Foreseeing from small pieces where a 2-RDM bound needs help: 10 electrons in 8 orbitals of carbonyl sulfide

Carbonyl sulfide (COS, SMILES O=C=S). It lies along z. Bond lengths in Å: O–C 1.15; C–S 1.54. We keep 10 electrons in 8 localized RHF/6-31G orbitals, and freeze the other 20. Filled in the mean field: 1 = σ(C–S), 2 = πx(O–C), 3 = πy(O–C), 4 = πx(C–S), 5 = πy(C–S). Empty: 6 = πx*(O–C–S), 7 = πy*(O–C–S), 8 = σ*(C–S).

H = Σ h_pq E_pq + ½ Σ (pq|rs)(E_pq E_rs − δ_qr E_ps), where E_pq = a_p†a_q + b_p†b_q, and a and b annihilate up and down electrons. Our bounds are for this finite model, defined by these rounded integrals, with h_pq = h_qp, (pq|rs) = (qp|rs) = (rs|pq) and all others zero. Repulsion integrals under 15 were replaced by their mean field. All energies are in millihartree.
h11 = −4731, h22 = −4088, h33 = −4088, h44 = −3432, h55 = −3432, h66 = −3733, h77 = −3733, h88 = −3332, h18 = −260, h24 = −158, h26 = 21, h35 = −158, h37 = 21, h46 = 313, h57 = 313
(11|11) = 697, (11|22) = 339, (11|33) = 339, (11|44) = 429, (11|55) = 429, (11|66) = 471, (11|77) = 471, (11|88) = 562, (22|22) = 644, (22|33) = 589, (22|44) = 249, (22|55) = 244, (22|66) = 475, (22|77) = 446, (22|88) = 290, (33|33) = 644, (33|44) = 244, (33|55) = 249, (33|66) = 446, (33|77) = 475, (33|88) = 290, (44|44) = 429, (44|55) = 388, (44|66) = 345, (44|77) = 326, (44|88) = 421, (55|55) = 429, (55|66) = 326, (55|77) = 345, (55|88) = 421, (66|66) = 498, (66|77) = 460, (66|88) = 410, (77|77) = 498, (77|88) = 410, (88|88) = 523
(14|14) = 41, (15|15) = 41, (16|16) = 37, (17|17) = 37, (18|18) = 118, (23|23) = 28, (24|24) = 15, (26|26) = 127, (35|35) = 15, (37|37) = 127, (45|45) = 21, (46|46) = 76, (48|48) = 24, (57|57) = 76, (58|58) = 24, (67|67) = 19, (68|68) = 28, (78|78) = 28
(11|18) = 85, (11|24) = 43, (11|26) = −95, (11|35) = 43, (11|37) = −95, (11|46) = −50, (11|57) = −50, (22|18) = 70, (22|26) = 124, (22|37) = 106, (22|46) = −100, (22|57) = −91, (33|18) = 70, (33|26) = 106, (33|37) = 124, (33|46) = −91, (33|57) = −100, (44|18) = −26, (44|26) = −54, (44|37) = −47, (44|46) = 43, (44|57) = 32, (55|18) = −26, (55|26) = −47, (55|37) = −54, (55|46) = 32, (55|57) = 43, (66|18) = 89, (66|24) = 26, (66|26) = −19, (66|35) = 21, (66|46) = −81, (66|57) = −70, (77|18) = 89, (77|24) = 21, (77|35) = 26, (77|37) = −19, (77|46) = −70, (77|57) = −81, (88|18) = 29, (88|24) = 25, (88|26) = −78, (88|35) = 25, (88|37) = −78
(12|14) = 15, (12|16) = −18, (12|68) = −15, (13|15) = 15, (13|17) = −18, (13|78) = −15, (14|16) = −25, (14|68) = −28, (15|17) = −25, (15|78) = −28, (16|68) = 26, (17|78) = 26, (18|24) = 23, (18|26) = −27, (18|35) = 23, (18|37) = −27, (18|46) = −70, (18|57) = −70, (23|67) = 15, (24|26) = −36, (24|37) = −29, (24|46) = −18, (26|35) = −29, (26|37) = 104, (35|37) = −36, (35|57) = −18, (46|57) = 61

We want to raise a lower bound on the energy E of the lowest singlet. In a large molecule, trying every condition would be too slow. Can small pieces of it, as in the method of increments, tell us which to add? The variational 2-RDM (two-electron reduced density matrix) lower bound, or bootstrap, is a semidefinite program. Its unknowns are the one- and two-body moments (expectation values), and it minimizes ⟨H⟩ under conditions that the true state meets. The moments that it finds, the minimizer, need not be those of any state. They can be taken real, and averaged over spin rotations and the changes of orbitals' signs that leave H unchanged. We start with the sum rules ⟨N⟩ = 10, ⟨E_pq N⟩ = 10⟨E_pq⟩ and ⟨S²⟩ = 0, and with ⟨O†O⟩ ≥ 0 for every O that removes two electrons (the P condition), adds two (Q) or moves one (G). At each step we try several further conditions, and keep the cheapest that gains at least three quarters as much as the best.

For orbital 1, say, α1 = a1†a1, β1 = b1†b1, α1′ = 1 − α1, n1 = E11, m1 = 2 − n1, S1 is its spin, and z1 and s1 project on zero and single occupation. A configuration lists the number of electrons in each orbital. The upper bound comes from a trial state, here the lowest singlet eigenvector, at −23137.776. Its main configurations, with their weights rounded down, are 22222000 90.9%, 21122110 2.1%, 22211110 1.2%, 20222200 0.88%, 22022020 0.88%, 12212101 0.49%. Numbers are computed in floating point unless they are called proved. Proved bounds are rounded outwards. Unproved energies and gains can be off by 1 in their last digit, as we round them so that they add up. Working uses the printed numbers, an expectation value given without working uses the unrounded moments, and a 0 may be a small number rounded.

We group each empty orbital with the filled one with which it has the largest exchange integral (pq|pq), which gives {1,8}, {2,6}, {3,7}, {4} and {5}. A piece is a few of these groups, with the other orbitals frozen at their mean-field occupations. P, Q and G are exact for two electrons or two holes, so the error starts with pairs of groups. We compare them with the lowest singlet of each such piece that has two to four empty orbitals.
piece | filled orbitals | largest integral that excites both | gap
{1,2,6,8} | σ(C–S) and πx(O–C) | (18|26) = −27 | 0.680
{1,3,7,8} | σ(C–S) and πy(O–C) | (18|37) = −27 | 0.680
{2,3,6,7} | πx(O–C) and πy(O–C) | (26|37) = 104 | 1.150
If these errors simply added, the whole bound's would be 2.510.

Step 1. P, Q and G give −23145.929, which leaves a gap of 8.153. We show a few of the moments, rounded, in units of 10⁻⁴. We mostly pick ones that differ a lot from the trial state's, or that a test below depends on.
moment | meaning | trial state | minimizer
z5 | πy(C–S) empty | 62 | 100
m1n8 | holes in σ(C–S) times electrons in σ*(C–S) | 213 | 352
m5n8 | holes in πy(C–S) times electrons in σ*(C–S) | 77 | 179
n6n8 | electrons in πx*(O–C–S) times electrons in σ*(C–S) | 79 | 207
n7n8 | electrons in πy*(O–C–S) times electrons in σ*(C–S) | 79 | 207
S5·S7 | spin correlation of πy(C–S) and πy*(O–C–S) | −162 | −167
E62² | a pair from πx(O–C) to πx*(O–C–S) | −1831 | −2203
Against the trial state, the minimizer changes the terms of H that move no electrons by +12.02. Among the others, it saves most on moving a pair from πx(O–C) to πx*(O–C–S) (−4.72), then a pair from πy(O–C) to πy*(O–C–S) (−4.72), then a pair from σ(C–S) to πx*(O–C–S) (−1.89).
With K = n6 + n7 + n8 electrons excited, ⟨K(K − 1)⟩/⟨K⟩ would be 1 for double excitations alone. It is 1.12 in the trial state and 1.42 in the minimizer, whose excitations come in larger bunches.

To find the numbered tests, we scan thousands of simple inequalities at the minimizer, and pick a few that it breaks, favouring short ones with a large estimated gain.

(1) The spin of πy*(O–C–S) can couple to πy(C–S) only while that holds one electron, and S5·S7 is −¾ in a singlet and ¼ in a triplet. So S5·S7 ≥ −¾ s5.
⟨¾ s5 + S5·S7⟩ = ¾(195) + (−167) = −20.75, which is impossible. The trial state gives 9.4.

(2) X = α1′ + β5′ − α8 takes integer values, so X(X − 1) ≥ 0.
⟨½X(X − 1)⟩ = ⟨α8 + α1′β5′ − α1′α8 − β5′α8⟩ = 117 + 25 − 110 − 48 = −16, which is impossible. The trial state gives 3.7.

Erdahl's T1 condition is ⟨O†O + OO†⟩ ≥ 0 for any sum O of products of three annihilators. The three-body terms cancel. T2 is like T1, but for products of a creator followed by two annihilators. Braces limit O to some orbitals. Doublet or quartet limits O to that spin. We can ask that a few orbitals have a positive reduced density matrix, with only the electron numbers and spins that the other orbitals can complete. Its higher moments are new unknowns, shared with any other condition on those orbitals.
A condition's cost is its number of Lagrange multipliers: one for an equation or inequality, and r(r + 1)/2 for each spin block with r rows, which makes 6304 for P, Q and G. Its gain is the rise in the bound when we add it and solve again. Its gain in its piece is defined in the same way, for the piece made of its own orbitals, with the conditions kept so far that lie there.
condition | cost | gain in its piece | gain
T1 on {1,2,6,8} | 220 | 0.667 | 0.242
quartet T2 on {1,2,6,8} | 300 | 0.667 | 0.788
quartet T2 on {1,3,7,8} | 300 | 0.667 | 0.788
quartet T2 on {2,3,6,7} | 300 | 0.050 | 0.227
density matrix of {1,3,7,8} | 902 | 0.680 | 1.293
density matrix of {2,3,6,7} | 902 | 1.150 | 0.800
We keep the density matrix of {1,3,7,8}, and the gap falls to 6.860.

Step 2.
moment | meaning | trial state | minimizer
n7 | electrons in πy*(O–C–S) | 827 | 918
z4 | πx(C–S) empty | 62 | 98
n6n8 | electrons in πx*(O–C–S) times electrons in σ*(C–S) | 79 | 199
S4·S7 | spin correlation of πx(C–S) and πy*(O–C–S) | −5 | −21
E62² | a pair from πx(O–C) to πx*(O–C–S) | −1831 | −2214
⟨K(K − 1)⟩/⟨K⟩ is 1.34, against 1.12 in the trial state.

The negative eigenvalues of the whole T1 matrix, over spin orbitals, add up to −819 in those units, with most weight on products of the orbitals 466 (9%), 578 (8%), 266 (7%) and 148 (5%). Those of T2 add up to −6228, led by 6†18 (3%), 6†48 (2%), 6†58 (2%) and 4†46 (2%).

(3) W = 8 S4·S6 + 3 S4·S7 vanishes unless πx(C–S) has an unpaired electron. If only orbital 6 has one too, W ≥ −6, and if only 7 has, W ≥ −9/4. If both have, W is 11/4 in the quartet and −25/4 or ¾ in the doublets. So W ≥ −(25/4) s4.
⟨(25/4) s4 + 8 S4·S6 + 3 S4·S7⟩ = (25/4)(198) + 8(−163) + 3(−21) = −129.5, which is impossible. The trial state gives 117.

(4) X = β4′ + α6 − α4′ takes integer values, so X(X − 1) ≥ 0.
⟨½X(X − 1)⟩ = ⟨α4′ − α4′β4′ − α4′α6 + β4′α6⟩ = 197 − 98 − 194 + 85 = −10, which is impossible. The trial state gives 6.3.

condition | cost | gain in its piece | gain
T1 on {1,2,6,8} | 220 | 0.667 | 0.000
T1 on {1,3,7,8} | 220 | 0.000 | 0.000
T1 on {2,3,6,7} | 220 | 0.050 | 0.000
quartet T2 on {1,3,7,8} | 300 | 0.000 | 0.000
T1 on {1,2,5,6,8} | 875 | 0.836 | 0.216
density matrix of {1,2,6,8} | 902 | 0.680 | 0.817
density matrix of {2,3,6,7} | 902 | 1.150 | 0.766
quartet T2 on {1,2,5,6,8} | 1275 | 0.894 | 0.578
The last addition has cut the gain of T1 on {1,2,6,8} from 0.242 to 0.000. We keep the density matrix of {1,2,6,8}, and the gap falls to 6.043.

Step 3. The unit is now 10⁻⁵.
moment | meaning | trial state | minimizer
z4 | πx(C–S) empty | 623 | 923
S2·S7 | spin correlation of πx(O–C) and πy*(O–C–S) | −20 | −283
S4·S6 | spin correlation of πx(C–S) and πx*(O–C–S) | −1618 | −1675
S6·S7 | spin correlation of πx*(O–C–S) and πy*(O–C–S) | 71 | 409
E62² | a pair from πx(O–C) to πx*(O–C–S) | −18315 | −21627
⟨K(K − 1)⟩/⟨K⟩ is 1.30, against 1.12 in the trial state.

(5) This tests the amplitude for moving an electron from πx(C–S) to πx*(O–C–S) with the T2 operators u = b4†a4a6 and v = b6†a4a6, writing (u,v) for ⟨u†v + vu†⟩.
(u,u) = ⟨α4β4′α6 + α4′β4α6′⟩ = ⟨α4′ − α4′β4′ − α4′α6 + β4′α6⟩ = 1966 − 923 − 1943 + 827 = −73, which is already impossible
(v,v) = ⟨α4α6β6′ + α4′α6′β6⟩ = ⟨α6 − α4′α6 + α4′β6 − α6β6⟩ = 4534 − 1943 + 827 − 2240 = 1178
(u,v) = ⟨b6†b4α4′ − b6†b4α6⟩ = 584 − 431 = 153
For O = 7u − v, (O,O) = 49(−73) + 1178 − 14(153) = −4541, which is impossible. The trial state gives 1985.

T2′ extends T2 by letting each of its two squares add its own single annihilators, on any of the same orbitals, to O.
From here on, if no candidate gains much, we also try T2′ on one or two pieces of three groups, which we pick by an estimate on the whole molecule.
condition | cost | gain in its piece | gain
T1 on {1,3,7,8} | 220 | 0.000 | 0.000
T1 on {2,3,6,7} | 220 | 0.050 | 0.000
quartet T2 on {1,2,6,8} | 300 | 0.000 | 0.000
T1 on {1,3,5,7,8} | 875 | 0.185 | 0.130
T1 on {2,3,4,6,7} | 875 | 0.632 | 0.047
density matrix of {2,3,6,7} | 902 | 1.150 | 0.748
T2′ on {1,3,5,7,8} | 10455 | 0.397 | 0.555
T2′ on {2,3,5,6,7} | 10455 | 1.800 | 0.741
We keep the density matrix of {2,3,6,7}, and the gap falls to 5.295.

Step 4. The unit is now 10⁻⁴.
moment | meaning | trial state | minimizer
n6 | electrons in πx*(O–C–S) | 827 | 901
n8 | electrons in σ*(C–S) | 183 | 232
z5 | πy(C–S) empty | 62 | 89
S5·S7 | spin correlation of πy(C–S) and πy*(O–C–S) | −162 | −168
E62E73 | electrons from πx(O–C) to πx*(O–C–S) and from πy(O–C) to πy*(O–C–S) | −2810 | −2921
Against the trial state, the minimizer changes the terms of H that move no electrons by +11.57. Among the others, it saves most on moving two electrons from πx(O–C) and πy(O–C) to πx*(O–C–S) and πy*(O–C–S) (−2.32), then a pair from πx(O–C) to πx*(O–C–S) (−1.81), then a pair from πy(O–C) to πy*(O–C–S) (−1.81).

The negative eigenvalues of T1 add up to −449, led by 466 (9%), 577 (9%), 266 (7%) and 377 (7%). Those of T2 add up to −3022, led by 4†46 (2%), 5†57 (2%), 2†46 (2%) and 3†57 (2%).

(6) This tests the amplitude for moving an electron from πy(C–S) to πy*(O–C–S) with the T2 operators u = b5†a5a7, v = b5†a3a5 and w = b7†a5a7.
(u,u) = ⟨α5β5′α7 + α5′β5α7′⟩ = ⟨α5′ − α5′β5′ − α5′α7 + β5′α7⟩ = 198 − 89 − 195 + 83 = −3, which is already impossible
(v,v) = ⟨α3α5β5′ + α3′α5′β5⟩ = ⟨β5′ + α3′α5′ − α3′β5′ − α5′β5′⟩ = 198 + 10 − 11 − 89 = 108
(w,w) = ⟨α5α7β7′ + α5′α7′β7⟩ = ⟨α7 − α5′α7 + α5′β7 − α7β7⟩ = 451 − 195 + 83 − 200 = 139
(u,v) = ⟨a7†a3α5′ − a7†a3β5′⟩ = −5 − (−16) = 11
(u,w) = ⟨b7†b5α5′ − b7†b5α7⟩ = 58 − 38 = 20
(v,w) = ⟨a7†b5†b7a3⟩ = −22
For O = 7u − v − w, (O,O) = 49(−3) + 108 + 139 − 14(11) − 14(20) + 2(−22) = −378, which is impossible. The trial state gives 141.

condition | cost | gain in its piece | gain
quartet T2 on {1,3,7,8} | 300 | 0.000 | 0.000
quartet T2 on {2,3,5,6,7} | 1275 | 0.131 | 0.162
T2′ on {1,2,6,8} | 2928 | 0.000 | 0.000
T2′ on {1,2,4,6,8} | 10455 | 0.397 | 0.432
T2′ on {1,2,5,6,8} | 10455 | 0.003 | 0.013
T2′ on {1,3,5,7,8} | 10455 | 0.397 | 0.432
T2′ on {2,3,5,6,7} | 10455 | 0.723 | 0.237
We keep T2′ on {1,2,4,6,8}, and the gap falls to 4.863.

Step 5.
moment | meaning | trial state | minimizer
n6 | electrons in πx*(O–C–S) | 827 | 906
z5 | πy(C–S) empty | 62 | 89
S6·S7 | spin correlation of πx*(O–C–S) and πy*(O–C–S) | 7 | 31
E53n7 | an electron from πy(O–C) to πy(C–S), times electrons in πy*(O–C–S) | 135 | 175
E62E73 | electrons from πx(O–C) to πx*(O–C–S) and from πy(O–C) to πy*(O–C–S) | −2810 | −2921

(7) This tests the amplitude for moving an electron from πy(O–C) to πy(C–S) with the T2 operators u = b5†a5a7, v = b3†a5a7 and w = b4†a4a7.
(u,u) = ⟨α5β5′α7 + α5′β5α7′⟩ = ⟨α5′ − α5′β5′ − α5′α7 + β5′α7⟩ = 198 − 89 − 195 + 84 = −2, which is already impossible
(v,v) = ⟨β3′α5α7 + β3α5′α7′⟩ = ⟨α5′ − β3′α5′ + β3′α7 − α5′α7⟩ = 198 − 10 + 126 − 195 = 119
(w,w) = ⟨α4β4′α7 + α4′β4α7′⟩ = ⟨α4′ − α4′β4′ − α4′α7 + β4′α7⟩ = 196 − 80 − 56 + 43 = 103
(u,v) = ⟨b5†b3α5′ − b5†b3α7⟩ = 11 − 33 = −22
(u,w) = ⟨−a4†b5†b4a5⟩ = 12
(v,w) = ⟨−a5†b4†b3a4⟩ = −1
For O = 7u + v − w, (O,O) = 49(−2) + 119 + 103 + 14(−22) − 14(12) − 2(−1) = −350, which is impossible. The trial state gives 280.

condition | cost | gain in its piece | gain
T1 on {2,3,6,7} | 220 | 0.000 | 0.000
quartet T2 on {1,2,6,8} | 300 | 0.000 | 0.000
quartet T2 on {1,3,7,8} | 300 | 0.000 | 0.000
quartet T2 on {1,3,4,7,8} | 1275 | 0.000 | 0.000
quartet T2 on {1,2,3,6,7,8} | 4095 | 0.000 | 0.005
T2′ on {1,2,5,6,8} | 10455 | 0.003 | 0.062
T2′ on {1,3,5,7,8} | 10455 | 0.397 | 0.563
T2′ on {2,3,4,6,7} | 10455 | 0.723 | 0.077
T2′ on {2,3,5,6,7} | 10455 | 0.723 | 0.277
The last addition has raised the gain of T2′ on {1,3,5,7,8} from 0.432 to 0.563. We keep T2′ on {1,3,5,7,8}, and the gap falls to 4.300.

In one more step we solve with 6 conditions, but the one that we would keep narrows the gap by only 3%. We stop without it.

At none of the five steps did a condition with the largest gain in its piece also gain most in the whole. These five additions cost 23616. Leaving out each addition in turn would lose 0.060, 0.060, 0.496, 0.563 and 0.563. For comparison, P, Q and G would leave 5.302 with all of T1 at a cost of 15792, or 0.675 with all of T2′ at a cost of 164856.

For the conditions that we kept, the Lagrange multipliers write H as a constant plus terms with nonnegative expectation values (a sum-of-squares certificate, too long to print). Rounding them and the trial state, checking in exact arithmetic and rounding the result outwards proves −23142.076 ≤ E ≤ −23137.775.
Evaluating the certificate in the trial state shows where the remaining gap is, rounded so as to add up: 0.193 in P, 0.857 in Q, 2.006 in G, 0.170 in the density matrix of {1,3,7,8}, 0.170 in the density matrix of {1,2,6,8}, 0.094 in the density matrix of {2,3,6,7}, 0.405 in T2′ on {1,2,4,6,8} and 0.405 in T2′ on {1,3,5,7,8}.